Moment hierarchy for the spin-1 Heisenberg model on a five-coordinated tetragonal net, J = (1, 1, 0.6)

Spins 1 sit on an infinite five-coordinated tetragonal net. Its 3D cell has eight sites (A1 to A8), and A4(1,0,0) is A4 shifted by (1,0,0) cells. Each cell's 20 bonds form three symmetry classes:
class 1, J₁ = 1: A1–A2, A1–A4(1,0,0), A2–A3(−1,−1,−1), A3–A4(1,1,0), A5–A7, A5–A8(−1,0,0), A6–A7(0,0,−1), A6–A8 (making chains)
class 2, J₂ = 1: A1–A7, A1–A7(0,−1,0), A2–A6(0,−1,0), A2–A6(−1,−1,0), A3–A8, A3–A8(1,1,1), A4–A5, A4–A5(0,0,1) (making chains)
class 3, J₃ = 0.6: A1–A3, A2–A4, A5–A6, A7–A8(0,1,1) (making dimers)
H = Σ J Sᵢ·Sⱼ counts each bond once, with ħ = 1. Bound the ground-state energy per site, e.

Bounds and proved ranges are rounded outwards (lower ends down, upper ends up), and a tiny safety margin can shift even round values. Gaps and percentages come from the printed numbers.

Let c₁, c₂, c₃ be the means of ⟨S·S⟩ over each class. Then e = c₁ + c₂ + 0.3 c₃. Squares give a first bound. Their four-spin terms cancel by S×S = iS, and an unbonded pair is given its extreme S·S.
Let S be A1's spin, and L₁ the sum over A2, A4(1,0,0), L₂ the sum over A7, A7(0,−1,0) and L₃ the spin of A3. For U = −5.53 S − L₁ − L₂ − 0.58 L₃ + iS×(L₁ + L₂ + 0.58 L₃) and V = 5.53 + S·(L₁ + L₂ + 0.58 L₃),
  0 ≤ U†·U + V² = 91.7427 + 30.18 S·L₁ + 30.18 S·L₂ + 18.2352 S·L₃ + 3L₁² + 6L₁·L₂ + 3.48 L₁·L₃ + 3L₂² + 3.48 L₂·L₃ + 1.0092 L₃².
On average S·L₁ = 2c₁, S·L₂ = 2c₂, S·L₃ = c₃, L₁² ≤ 6, L₁·L₂ ≤ 4, L₁·L₃ ≤ 2, L₂² ≤ 6, L₂·L₃ ≤ 2 and L₃² = 2, so 60.36 c₁ + 60.36 c₂ + 18.2352 c₃ ≥ −167.6811.
Multiplying by 0.01657 gives e ≥ −2.77848 + R, with the remainder R = −0.00017 c₁ − 0.00017 c₂ − 0.00216 c₃ (rounded away from zero). Since c₁ ≤ 1, c₂ ≤ 1 and c₃ ≤ 1, R ≥ −0.0025. So e ≥ −2.7810.

Any state bounds e from above. These repeat a unit along the given cell vectors, perhaps with commuting or disjoint gates on top, so that interval arithmetic can evaluate them on the infinite lattice.
optimized unit | repeated by | e ≤
eight unentangled spins | (1,0,0) (0,1,0) (0,0,1) | −1.7 + 10⁻⁶
eight spins with 20 commuting gates exp(−iθSᶻSᶻ), one a bond, in local axes | (1,0,0) (0,1,0) (0,0,1) | −2.0095
one 10-site and one 6-site cluster | (1,1,1) (1,0,−1) (0,1,0) | −1.8881
two 10-site and one 4-site cluster joined by eight 3-site gates | (1,2,1) (1,0,0) (0,1,−1) | −2.0055

The matrix ⟨P†Q⟩ over any list of operators is positive semidefinite in every state. A ground state averaged over symmetries keeps its energy, so entries can be equated under translations and 8 point operations, and many vanish or coincide by spin symmetries and time reversal. Optimizing over the remaining entries, or moments, is a semidefinite program, whose dual certificate is verified in interval arithmetic. The list is centred on A1, with 1 included, and reach is the sum of an operator's sites' distances from the centre, in bonds. For example, with A1, A2, A7 as sites 0 to 2, the matrix's real part, summed over components, includes
P \ Q | S₀ | S₁ | S₂ | iS₀×S₁ | iS₀×S₂
S₀ | 2 | c₁ | c₂ | −c₁ | −c₂
S₁ | c₁ | 2 | ⟨S₁·S₂⟩ | c₁ | 0
S₂ | c₂ | ⟨S₁·S₂⟩ | 2 | 0 | c₂
iS₀×S₁ | −c₁ | c₁ | 0 | 4 − c₁ − ⟨(S₀·S₁)²⟩ | 2⟨S₁·S₂⟩ − Re⟨(S₀·S₁)(S₀·S₂)⟩
iS₀×S₂ | −c₂ | 0 | c₂ | 2⟨S₁·S₂⟩ − Re⟨(S₀·S₁)(S₀·S₂)⟩ | 4 − c₂ − ⟨(S₀·S₂)²⟩

rung | operators added (how many) | moments | e ≥ | relative gap to −2.0095 | uncertified c₁, c₂, c₃ | seconds
1 | Sᵢ to reach 1 (6) | 13 | −4.6001 | 129% | −2.00, −2.00, −2.00 | <0.1
2 | Sᵢ to reach 2 (26) | 89 | −3.5254 | 75% | −1.77, −1.77, 0.05 | <0.1
3 | Sᵢ·Sⱼ on bonds to reach 1 (5) | 102 | −3.5254 | 75% | −1.77, −1.77, 0.05 | <0.1
4 | Sᵢ×Sⱼ on bonds to reach 1 (5) | 102 | −2.3440 | 17% | −1.12, −1.13, −0.32 | <0.1
5 | rank-2 SᵢSⱼ on bonds to reach 1 (5) | 102 | −2.3440 | 17% | −1.12, −1.13, −0.32 | <0.1
6 | products of spins two steps apart to reach 2 (90) | 933 | −2.2806 | 13% | −1.09, −1.10, −0.33 | 0.4
7 | three-spin products to reach 2 (40) | 1063 | −2.2758 | 13% | −1.09, −1.09, −0.34 | 0.6
8 | Sᵢ to reach 3 (75); Sᵢ·Sⱼ on bonds to reach 4 (35); Sᵢ×Sⱼ on bonds to reach 4 (35); rank-2 SᵢSⱼ on bonds to reach 4 (35) | 4089 | −2.1983 | 9.4% | −1.07, −1.06, −0.23 | 18
Rank 2 is the symmetric traceless part of the tensor product, and pairs two steps apart get all three products. Three-spin products live on connected triples, as Sᵢ(Sⱼ·Sₖ) and Sᵢ·(Sⱼ×Sₖ). The levels of a two-arm star require 2c₁ ≥ −3, but rungs 1, 2 and 3 have −4.00, −3.54 and −3.54. Rung 4 has −2.24.

Starting from rung 7's −2.2758, each group of operators is either dropped or extended by one shell, and the extensions' gains were used to choose rung 8:
operators | e ≥ if dropped | next reach (how many) | moments | e ≥ if extended
Sᵢ | −2.4784 | 3 (75) | 2745 | −2.2157
Sᵢ·Sⱼ on bonds | −2.2878 | 3 (25) | 1540 | −2.2734
Sᵢ×Sⱼ on bonds | −2.3583 | 3 (25) | 2006 | −2.2280
rank-2 SᵢSⱼ on bonds | −2.2758 | 3 (25) | 2461 | −2.2758
products of spins two steps apart | −2.3378 | 3 (150) | 2212 | −2.2647
three-spin products | −2.2806 | not run | – | –
Dropping Sᵢ costs most, 0.2026 or 76% of that rung's gap. Of the extensions that were run, that of Sᵢ gains most, 0.0601 or 23% of that rung's gap. Adding Sᵢ×Sⱼ on bonds gained 1.1814 at first, but only 0.0825 of that is lost by dropping them now.

Rung 8 raises the −2.7810 worked out above to −2.1983, with a separate certificate that isn't printed. So −2.1983 ≤ e ≤ −2.0095, which is 0.3095 to 0.4983 below the unentangled state's −1.7. Minimizing and maximizing a mean under rung 7 and e ≤ −2.0095 bounds it too.
symmetry-averaged mean | rung 8, uncertified | best trial state | proved range
c₁ | −1.069 | −1.129 | −1.419 to −0.405
c₂ | −1.061 | −1.129 | −1.424 to −0.408
c₃ | −0.228 | 0.830 | −1.391 to 0.978
S·S on A1–A8 (2 steps) | −0.256 | not run | −1.143 to 0.692
S·S on A1–A6(0,−1,0) (2 steps) | 0.485 | not run | −0.309 to 0.988
S·S on A1–A3(−1,−1,0) (3 steps) | 0.491 | not run | ≥ −1.318
S·S on A1–A6 (3 steps) | 0.203 | not run | not run
S·S on A1–A1(0,0,1) (4 steps) | 0.476 | not run | not run

At other values of J₃, rung 7 and a state with commuting gates, its repeating unit and angles chosen afresh for each row, give these bounds, beside the rung's uncertified means:
J₃ | e ≥ | e ≤ | relative gap | c₁ | c₂ | c₃ | S·S on A1–A8
0 | −2.3879 | −2.2649 | 5.4% | −1.19 | −1.19 | 0.82 | −0.86
0.2 | −2.3098 | −2.1784 | 6.0% | −1.19 | −1.19 | 0.71 | −0.80
0.4 | −2.2633 | −2.0932 | 8.1% | −1.14 | −1.15 | 0.13 | −0.49
0.8 | −2.3254 | −1.9314 | 20% | −1.03 | −1.04 | −0.63 | −0.05
1 | −2.3999 | −1.9810 | 21% | −0.99 | −0.99 | −0.84 | 0.06
1.4 | −2.5996 | −2.1843 | 19% | −0.90 | −0.91 | −1.13 | 0.21